11 repelling beads joined by 13 springs into two beads bridged by strands of 2, 2, 4 and 5 springs

Classical beads a to k move in three dimensions. Each of the springs ab, ag, bc, be, bk, cd, de, df, dh, fg, hi, ij, jk has the energy r²/2, and each of the 55 pairs of beads adds 1/r², r being their distance. Springs can cross. Enclose the lowest energy E₀.

Bounds are rounded outwards (lower ones down, upper ones up), the best c down, and energies in other dimensions up. Unless stated otherwise, gaps come from the printed bounds.

For any w > 0, 1/r² ≥ m(w) − wr²/2 with m = √(2w), and equality at w = 2/r⁴. Giving each pair a weight w leaves Σ m(w) plus a quadratic form in the positions, with the matrix Ω = L − L(w), where L is the springs' graph Laplacian and L(w) that of the weights. So Ω ⪰ 0 proves E₀ ≥ Σ m(w).

Equal weights. The degrees are 2, 4, 2, 4, 2, 2, 2, 2, 2, 2, 2, and det(λ − L) = λ(λ − 1)²(λ − 2)(λ³ − 10λ² + 31λ − 29)(λ⁴ − 12λ³ + 47λ² − 67λ + 22). Its lowest nonzero root, 0.4601, must cover the eigenvalue 11w of L(w), so w = 0.04182 (rounded down) and E₀ ≥ 15.90.

Paths. There are 13, 19, 17, 6 pairs at graph distances D = 1, 2, 3, 4. Try w = c/D⁴. By Cauchy–Schwarz a pair's r² is at most D times the sum of r² along a shortest path, so it loads each spring there by c/D³, shared equally among such paths. The loads, divided by c, are
bk dh: 1 + 4/8 + 6/27 + 3/64 = 1.7691
ab df: 1 + 4/8 + 4/27 + 3/64 = 1.695
bc be cd de: 1 + 3/8 + (19/6)/27 + (2/3)/64 = 1.5027
hi jk: 1 + 2/8 + 5/27 + 2/64 = 1.4664
ij: 1 + 2/8 + 3/27 + 2/64 = 1.3924
ag fg: 1 + 2/8 + (8/3)/27 + (5/3)/64 = 1.3748
Loads up to 1 keep Ω ⪰ 0, so c ≈ 0.5653. The unrounded c gives m ≈ 1.0633, 0.2658, 0.1181, 0.0665 and E₀ ≥ 21.27. Testing Ω directly allows c = 0.677, for 23.28.

Free weights. E is convex in the Gram matrix of the beads, so its minimum in 10 dimensions is easy to find, and its unrounded distances give the best w, here rounded down.
pairs | D | r | w | m | r in 3D
ab df | 1 | 1.461 | 0.438 | 0.93595 | 1.47
ag fg | 1 | 1.343 | 0.614 | 1.10815 | 1.35
bc be cd de | 1 | 1.381 | 0.549 | 1.04785 | 1.37
bk dh | 1 | 1.477 | 0.419 | 0.91542 | 1.48
hi jk | 1 | 1.358 | 0.587 | 1.08351 | 1.37
ij | 1 | 1.339 | 0.622 | 1.11535 | 1.35
ac ae cf ef | 2 | 2.210 | 0.0837 | 0.40915 | 2.09
af | 2 | 2.219 | 0.0825 | 0.40620 | 2.26
ak fh | 2 | 2.687 | 0.0383 | 0.27677 | 2.90
bd | 2 | 1.955 | 0.136 | 0.52154 | 2.01
bg dg | 2 | 2.419 | 0.0584 | 0.34176 | 2.43
bj di | 2 | 2.574 | 0.0455 | 0.30166 | 2.58
ce | 2 | 1.683 | 0.249 | 0.70569 | 1.85
ch ck eh ek | 2 | 2.319 | 0.0691 | 0.37175 | 2.20
hj ik | 2 | 2.368 | 0.0635 | 0.35637 | 2.40
ad bf | 3 | 2.544 | 0.0477 | 0.30887 | 2.59
aj fi | 3 | 3.780 | 0.0098 | 0.14000 | 4.05
bh dk | 3 | 2.771 | 0.0339 | 0.26038 | 2.83
bi dj | 3 | 3.040 | 0.0234 | 0.21633 | 3.06
cg eg | 3 | 2.596 | 0.044 | 0.29665 | 2.43
ci cj ei ej | 3 | 2.958 | 0.0261 | 0.22847 | 2.77
gh gk | 3 | 3.667 | 0.011 | 0.14832 | 3.91
hk | 3 | 2.811 | 0.032 | 0.25298 | 2.87
ah fk | 4 | 3.668 | 0.011 | 0.14832 | 3.86
ai fj | 4 | 4.154 | 0.00671 | 0.11584 | 4.41
gi gj | 4 | 4.488 | 0.00493 | 0.09930 | 4.82
Ω has the diagonal 0.585, 1.7, 0.251, 1.7, 0.251, 0.585, 0.535, 0.666, 0.585, 0.585, 0.666, and exact elimination finds only the positive pivots 0.585, 1.16, 0.121, 0.345, 0.004, 0.317, 0.002, 0.113, 0.009, 0.006. So E₀ ≥ 25.337. Weights of 14 digits (<0.01 s) give 25.355, and with the best of 150 descents in 3D,
25.355 ≤ E₀ ≤ 25.420.

Relative to the upper bound, the gap is 37% with equal weights, 16% with paths, 8.4% with the best c and 0.26% with free weights. The relaxed optimum spans 4 dimensions (numerically), with Σx² = 22.2, 9.22, 2.53, 1.42 along its principal axes. The trial has Σx² = 25.5, 9.61, 1.70. Of the gap, from unrounded values, 0.5% is the quadratic form Ω, and the tangents lose 99.5%, led by the rows of ce (18.6%), ac (14.6%) and ch (13.2%). The best energies found in 1D (44.206) and in 2D (26.322) obey the same bound.